Using the spin of an open shell in a 2-RDM bound: 6 electrons in 6 orbitals of the triplet [CH2]C1OC1=[N] with its C1–C2 bond stretched to 2.00 Å

The triplet C₃H₃NO (SMILES [CH2]C1OC1=[N], with its heavy atoms numbered from the left), with its C1–C2 bond stretched from 1.44 to 2.00 Å. Bond lengths in Å: C2–H8 1.09. We keep 6 electrons in 6 localized ROHF/6-31G* orbitals of the triplet, and freeze the other 30. Filled in the mean field: 1 = σ(C2–H8), 2 = σ(C1–C2). Half filled: 3 = p(N), 4 = p(C1). Empty: 5 = σ*(C1–C2), 6 = σ*(C2–H8).

H = Σ h_pq E_pq + ½ Σ (pq|rs)(E_pq E_rs − δ_qr E_ps), where E_pq = a_p†a_q + b_p†b_q, and a and b annihilate up and down electrons. Our bounds are for this finite model, defined by these rounded integrals, with h_pq = h_qp, (pq|rs) = (qp|rs) = (rs|pq) and all others zero. Repulsion integrals under 8 were replaced by their mean field. All energies are in millihartree.
h11 = −2622, h22 = −2424, h33 = −1440, h44 = −1764, h55 = −1995, h66 = −1672, h12 = −111, h13 = 19, h14 = −9, h15 = 49, h16 = −220, h23 = 10, h24 = 9, h25 = 155, h26 = −22, h34 = 2, h35 = 18, h36 = −6, h45 = 1, h56 = 41
(11|11) = 713, (11|22) = 362, (11|33) = 216, (11|44) = 214, (11|55) = 369, (11|66) = 646, (22|22) = 556, (22|33) = 202, (22|44) = 400, (22|55) = 531, (22|66) = 359, (33|33) = 568, (33|44) = 149, (33|55) = 201, (33|66) = 213, (44|44) = 559, (44|55) = 429, (44|66) = 210, (55|55) = 550, (55|66) = 365, (66|66) = 641
(12|12) = 15, (15|15) = 20, (16|16) = 154, (24|24) = 25, (25|25) = 156, (26|26) = 18, (45|45) = 24, (56|56) = 19
(11|13) = −18, (11|14) = 12, (11|15) = 17, (11|16) = 21, (11|25) = −111, (11|26) = 34, (11|35) = 10, (11|36) = 9, (22|12) = 26, (22|13) = −9, (22|15) = −29, (22|16) = 75, (22|23) = −13, (22|25) = −21, (22|26) = −14, (22|35) = −14, (22|36) = −8, (33|13) = 17, (33|16) = 25, (33|23) = 21, (33|25) = −33, (33|35) = 13, (33|56) = 11, (44|15) = −20, (44|16) = 24, (44|23) = −17, (44|24) = −9, (44|25) = 117, (44|26) = −12, (44|35) = −20, (44|46) = 11, (55|12) = 19, (55|13) = −8, (55|15) = −24, (55|16) = 83, (55|23) = −14, (55|26) = −14, (55|35) = −14, (66|13) = −17, (66|14) = 11, (66|15) = 16, (66|16) = −9, (66|25) = −111, (66|26) = 28, (66|36) = 9
(12|15) = −16, (12|16) = 20, (12|25) = −12, (12|56) = −9, (15|16) = −10, (15|56) = 13, (16|25) = −41, (16|26) = −15, (16|36) = −9, (16|56) = 14, (23|25) = −9, (24|45) = 21, (25|35) = −11, (25|56) = −12, (26|56) = −15

A singlet trial state has energy at most −8466.552, which is proved. Our target is to show that the energy E of the lowest triplet is higher. The variational 2-RDM (two-electron reduced density matrix) lower bound, or bootstrap, is a semidefinite program. Its unknowns are the one- and two-body moments (expectation values), and it minimizes ⟨H⟩ under conditions that the true state meets. The moments that it finds, the minimizer, need not be those of any state. They can be taken real, and averaged over spin rotations. For an open shell, averaging over rotations makes the program smaller but the bound weaker. We start with the sum rules ⟨N⟩ = 6, ⟨E_pq N⟩ = 6⟨E_pq⟩ and ⟨S²⟩ = 2, and with ⟨O†O⟩ ≥ 0 for every O that removes two electrons (the P condition), adds two (Q) or moves one (G). Our plan from the start is to take the state with Sz = S in place of the average over rotations. In the first step we compare that with some cheap conditions. At each later step we try further conditions, going on to larger ones, up to a limit, if none gains much. We shortlist them by their results, and from that list keep the cheapest that meets the target, or else the cheapest that gains at least nine tenths as much as the best.

For orbital 1, say, α1 = a1†a1, β1 = b1†b1, α1′ = 1 − α1, n1 = E11, m1 = 2 − n1, q1 = n1 − 1, S1 is its spin, and z1, s1 and d1 project on zero, single and double occupation. A configuration lists the number of electrons in each orbital. The upper bound comes from a trial state, here the lowest triplet eigenvector, at −8466.348. Its main configurations, with their weights rounded down, are 221100 95.7%, 201120 2.6%, 021102 0.69%, 211110 0.67%, 111111 0.13%, 111102 0.02%. Numbers are computed in floating point unless they are called proved. Proved bounds are rounded outwards. Unproved energies and gains can be off by 1 in their last digit, as we round them so that they add up. Working uses the printed numbers, an expectation value given without working uses the unrounded moments, and a 0 may be a small number rounded.

Step 1. P, Q and G give −8470.239, which leaves a gap of 3.891. We show a few of the moments, rounded, in units of 10⁻⁴. We mostly pick ones that differ a lot from the trial state's, or that a test below depends on.
moment | meaning | trial state | minimizer
d5 | σ*(C1–C2) doubly occupied | 269 | 333
m2n5 | holes in σ(C1–C2) times electrons in σ*(C1–C2) | 1150 | 1323
S2·S3 | spin correlation of σ(C1–C2) and p(N) | 11 | −74
S4·S5 | spin correlation of p(C1) and σ*(C1–C2) | −31 | 42
E52² | a pair from σ(C1–C2) to σ*(C1–C2) | −3190 | −3366
E42E54 | electrons from σ(C1–C2) to p(C1) and from p(C1) to σ*(C1–C2) | −1181 | −1525
E61E52 | electrons from σ(C2–H8) to σ*(C2–H8) and from σ(C1–C2) to σ*(C1–C2) | 736 | 959
Against the trial state, the minimizer changes the terms of H that move no electrons by +4.99. Among the others, it saves most on moving a pair from σ(C1–C2) to σ*(C1–C2) (−2.76), then two electrons from σ(C2–H8) and σ(C1–C2) to σ*(C1–C2) and σ*(C2–H8) (−1.83), then an electron from σ(C1–C2) to σ*(C1–C2) (−1.81).

In this step we search separately for inequalities that involve the total spin, and reserve up to two numbered tests for them, even if other kinds of test promise more. To find the other numbered tests, we scan thousands of simple inequalities at the minimizer, and pick a few that it breaks, favouring short ones with a large estimated gain.

(1) While σ*(C1–C2) holds one electron, the other orbitals have spin ½ or 3/2, to make 1 in all. Then S5·S = ½(S² + S5² − (S − S5)²) is 1 or −½. So S5·S ≤ s5.
⟨S5·S⟩ = ⟨¾ s5 + S1·S5 + S2·S5 + S3·S5 + S4·S5 + S5·S6⟩ = ¾(9) + 2 + 5 + 20 + 42 + (−4) ≈ 72
⟨s5 − S5·S⟩ = 9 − 72 = −63, which is impossible. The trial state gives 35. Mixing in 63/98 ≈ 64% of the trial state would repair it, so alone it can close at most that much of the gap.

(2) The spin of p(C1) can couple to σ*(C1–C2) only while that holds one electron, and S4·S5 is −¾ in a singlet and ¼ in a triplet. So S4·S5 ≤ ¼ s5.
⟨¼ s5 − S4·S5⟩ = ¼(9) − 42 ≈ −40, which is impossible. The trial state gives 53. So alone it can close at most 40/93 ≈ 43% of the gap.

Erdahl's T1 condition is ⟨O†O + OO†⟩ ≥ 0 for any sum O of products of three annihilators. The three-body terms cancel.
(3) This tests the amplitude for moving an electron from σ(C1–C2) to σ*(C1–C2) with the T1 operators u = a2b4a5, v = a2b2a4 and w = a4a5b5, writing (u,v) for ⟨u†v + vu†⟩.
(u,u) = ⟨α2β4α5 + α2′β4′α5′⟩ = ⟨¼ m2 + ¼ n5 − ¼ m2q4 − ¼ m2n5 + ¼ q4n5 − ⅓ S2·S4 + ⅓ S2·S5 − ⅓ S4·S5⟩ = ¼(676) + ¼(676) − ¼(−40) − ¼(1323) + ¼(−42) − ⅓(37) + ⅓(5) − ⅓(42) ≈ −17.9, which is already impossible
(v,v) = ⟨α2β2α4 + α2′β2′α4′⟩ = ⟨½ − ½ m2 + ½ q4 + z2 − ½ m2q4⟩ = 5000 − ½(676) + ½(3) + 324 − ½(−40) = 5007.5
(w,w) = ⟨α4α5β5 + α4′α5′β5′⟩ = ⟨½ − ½ q4 − ½ n5 + d5 + ½ q4n5⟩ = 5000 − ½(3) − ½(676) + 333 + ½(−42) = 4972.5
(u,v) = ⟨a5†b4†b2a4⟩ = ⟨⅙ E52 + ⅙ E52q4 + ⅓ E42E54⟩ = ⅙(42) + ⅙(−7) + ⅓(−1525) = −502.5
(u,w) = ⟨−a4†b5†b4a2⟩ = ⟨−⅙ E52 − ⅙ E52q4 − ⅓ E42E54⟩ = −⅙(42) − ⅙(−7) − ⅓(−1525) = 502.5
(v,w) = ⟨a5†b5†b2a2⟩ = ⟨½ E52²⟩ = ½(−3366) = −1683
For O = 15u + v − w, (O,O) = 225(−17.9) + 5007.5 + 4972.5 + 30(−502.5) − 30(502.5) − 2(−1683) = −20831.5, which is impossible. The trial state gives 937.

T2 is like T1, but for products of a creator followed by two annihilators. Braces limit O to some orbitals. Three sets in braces give the orbitals for each of O's three factors. Doublet or quartet limits O to that spin. We can ask that a few orbitals have a positive reduced density matrix, with only the electron numbers and spins that the other orbitals can complete. Its higher moments are new unknowns, shared with any other condition on those orbitals.
A condition's cost is its number of Lagrange multipliers: one for an equation or inequality, and r(r + 1)/2 for each spin block with r rows, which makes 2034 for P, Q and G. Its least eigenvalue is that of its matrix at the current minimizer, in the moments' units, with a row for each distinct product of operators. Its gain is the rise in the bound when we add it and solve again. A density matrix has a row for each allowed state. Higher moments are chosen to make the least eigenvalue as large as possible, even where kept conditions share them.
Instead of averaging over rotations, we can take the member |ψ⟩ of the multiplet with Sz = S. Its up and down moments are then separate unknowns, the sum rules say that N↑ − 4, N↓ − 2 and S₊ = Σ a_p†b_p annihilate it, and each block has one change in Sz instead of one spin.
To search for good orbitals for a type of condition, we estimate the gains of many choices, solve with up to three of the most promising, and list the best. Other candidates may just take the orbitals of a numbered test. In all we solve with 15 conditions, and list 9.
condition | cost | least eigenvalue | gain
(1) alone | 1 | – | 0.008
(2) alone | 1 | – | 0.085
density matrix of {4,5} | 15 | −20 | 0.128
T1 on {2,4,5} | 37 | −155 | 2.020
T2 on {2,5}†{2,4}{4,5} | 126 | −187 | 2.188
density matrix of {1,2,4,5} | 813 | −4.8 | 2.604
T1 on {1,2,4,5,6} | 875 | −157 | 2.848
quartet T2 on {1,2,4,5,6} | 1275 | −51 | 1.126
P, Q and G for Sz = S | 5772 | – | 3.155
Taking Sz = S gains most in this table, but we put a low cap on the others' cost. Adding all of T1 instead would gain 3.447 at a cost of 2695. As planned, we take Sz = S from now on, and the gap falls to 0.736.

Step 2. The unit is now 10⁻⁵.
moment | meaning | trial state | minimizer
m1m2 | holes in σ(C2–H8) times holes in σ(C1–C2) | 286 | 610
m1n6 | holes in σ(C2–H8) times electrons in σ*(C2–H8) | 3109 | 3281
α4 − β4 | spin density of p(C1) | 99065 | 99000
α5 − β5 | spin density of σ*(C1–C2) | 517 | 550
S2·S6 | spin correlation of σ(C1–C2) and σ*(C2–H8) | 2 | 66

The negative eigenvalues of the whole T1 matrix, over spin orbitals, add up to −1878 in those units, with most weight on products of the orbitals 256 (12%), 126 (11%), 156 (11%) and 125 (11%). Those of T2 add up to −8538, led by 2†16 (8%), 5†16 (8%), 1†25 (6%) and 6†25 (5%).

T2′ extends T2 by letting each of its two squares add its own single annihilators, on any of the same orbitals, to O.
(4) This tests the amplitude for moving a pair from σ(C2–H8) to σ(C1–C2) with the T2′ operators u = b2†b1b6, v = a1†a2b6 and w = β2′b6.
(u,u) = ⟨β1β2′β6 + β1′β2β6′⟩ = ⟨β1′ − β1′β2′ − β1′β6 + β2′β6⟩ = 889 − 154 − 851 + 156 = 40
(v,v) = ⟨α1′α2β6 + α1α2′β6′⟩ = ⟨α2′ − α1′α2′ + α1′β6 − α2′β6⟩ = 2912 − 100 + 782 − 146 = 3448
(w,w) = ⟨β2′β6 + β2′β6′⟩ = ⟨β2′⟩ = 3391
(u,v) = ⟨a2†b2†b1a1⟩ = 514
(u,w) = ⟨b2†b1 − b2†b1β6⟩ = 289 − 84 = 205
(v,w) = ⟨a2†a1β2′⟩ = 151
For O = 17u − 2v − w, (O,O) = 289(40) + 4(3448) + 3391 − 68(514) − 34(205) + 4(151) = −12575, which is impossible. The trial state gives 12322.

(5) This tests the amplitude for moving a pair from σ(C2–H8) to σ(C1–C2) with the T1 operators u = a1b1b6 and v = a2b2b6.
(u,u) = ⟨α1β1β6 + α1′β1′β6′⟩ = ⟨β6 + α1′β1′ − α1′β6 − β1′β6⟩ = 868 + 792 − 782 − 851 = 27
(v,v) = ⟨α2β2β6 + α2′β2′β6′⟩ = ⟨β6 + α2′β2′ − α2′β6 − β2′β6⟩ = 868 + 2716 − 146 − 156 = 3282
(u,v) = ⟨a2†b2†b1a1⟩ = 514
For O = 8u − v, (O,O) = 64(27) + 3282 − 16(514) = −3214, which is impossible. The trial state gives 1388. So alone it can close at most 3214/4602 ≈ 70% of the gap.

Spin-resolved P, Q and G count only the part of O|ψ⟩ whose spin equals its Sz = M ≥ 0. With O′ = [S₊, O] and O″ = [S₊, O′], its squared norm is ⟨O†O⟩ − ⟨O′†O′⟩/(2M + 2) + ⟨O″†O″⟩/(2(2M + 2)(2M + 3)).
We solve with 14 conditions, and list 10.
condition | cost | least eigenvalue | gain
(5) alone | 1 | – | 0.066
T2 on {2,6} | 116 | −27 | 0.000
(5) for every choice of orbitals | 120 | – | 0.080
density matrix of {1,2,6} | 205 | – | 0.332
T1 on {1,2}{1,2}{2,3,5,6} | 318 | −97 | 0.285
density matrices of {1,2,5}, {1,2,6} and {1,5,6} | 615 | – | 0.445
T1 on {1,2,5,6} | 620 | −141 | 0.496
spin-resolved Q | 906 | −7.3 | 0.003
spin-resolved P | 906 | −5.3 | 0.003
spin-resolved G | 3960 | −61 | 0.028
We keep T1 on {1,2,5,6}, and the gap falls to 0.240.

Step 3.
moment | meaning | trial state | minimizer
s4 | p(C1) singly occupied | 99997 | 99985
α4 − β4 | spin density of p(C1) | 99065 | 99015
α5 − β5 | spin density of σ*(C1–C2) | 517 | 549
S3·S5 | spin correlation of p(N) and σ*(C1–C2) | 130 | 142
E61E52 | electrons from σ(C2–H8) to σ*(C2–H8) and from σ(C1–C2) to σ*(C1–C2) | 7356 | 7679

The negative eigenvalues of T1 add up to −421, led by 125 (11%), 256 (9%), 126 (8%) and 156 (8%). Those of T2 add up to −1763, led by 5†25 (4%), 1†16 (4%), 5†16 (4%) and 6†25 (3%).

We solve with 12 conditions, and list 8.
condition | cost | least eigenvalue | gain
T2 on {1,2} | 116 | 70 | 0.000
density matrix of {2,3,5} | 205 | – | 0.002
density matrices of {1,4,6}, {2,3,4} and {2,3,5} | 615 | – | 0.004
T1 on {1,2,3,6} | 620 | −7.8 | 0.007
spin-resolved P | 906 | −1.3 | 0.001
spin-resolved Q | 906 | −1.6 | 0.000
T1 on {2,5,6}{2,5,6}{1,2,3,5} | 1178 | −13 | 0.072
spin-resolved G | 3960 | −24 | 0.009
We keep T1 on {2,5,6}{2,5,6}{1,2,3,5}, and the gap falls to 0.168.

That meets the target. All three spin-resolved conditions, in place of our additions, would leave 0.704. Leaving out each addition in turn would lose 0.078 and 0.072. For comparison, P, Q and G for Sz = S would leave 0.065 with all of T1 at a cost of 8610, or 0.001 with all of T2′ at a cost of 109632.

For the conditions that we kept, the Lagrange multipliers write H as a constant plus terms with nonnegative expectation values (a sum-of-squares certificate, too long to print). Rounding them and the trial state, checking in exact arithmetic and rounding the result outwards proves −8466.517 ≤ E ≤ −8466.348.
Evaluating the certificate in the trial state shows where the remaining gap is, rounded so as to add up: 0.014 in P, 0.017 in Q, 0.100 in G, 0.014 in T1 on {1,2,5,6} and 0.023 in T1 on {2,5,6}{2,5,6}{1,2,3,5}.

So the lowest triplet lies above the lowest singlet.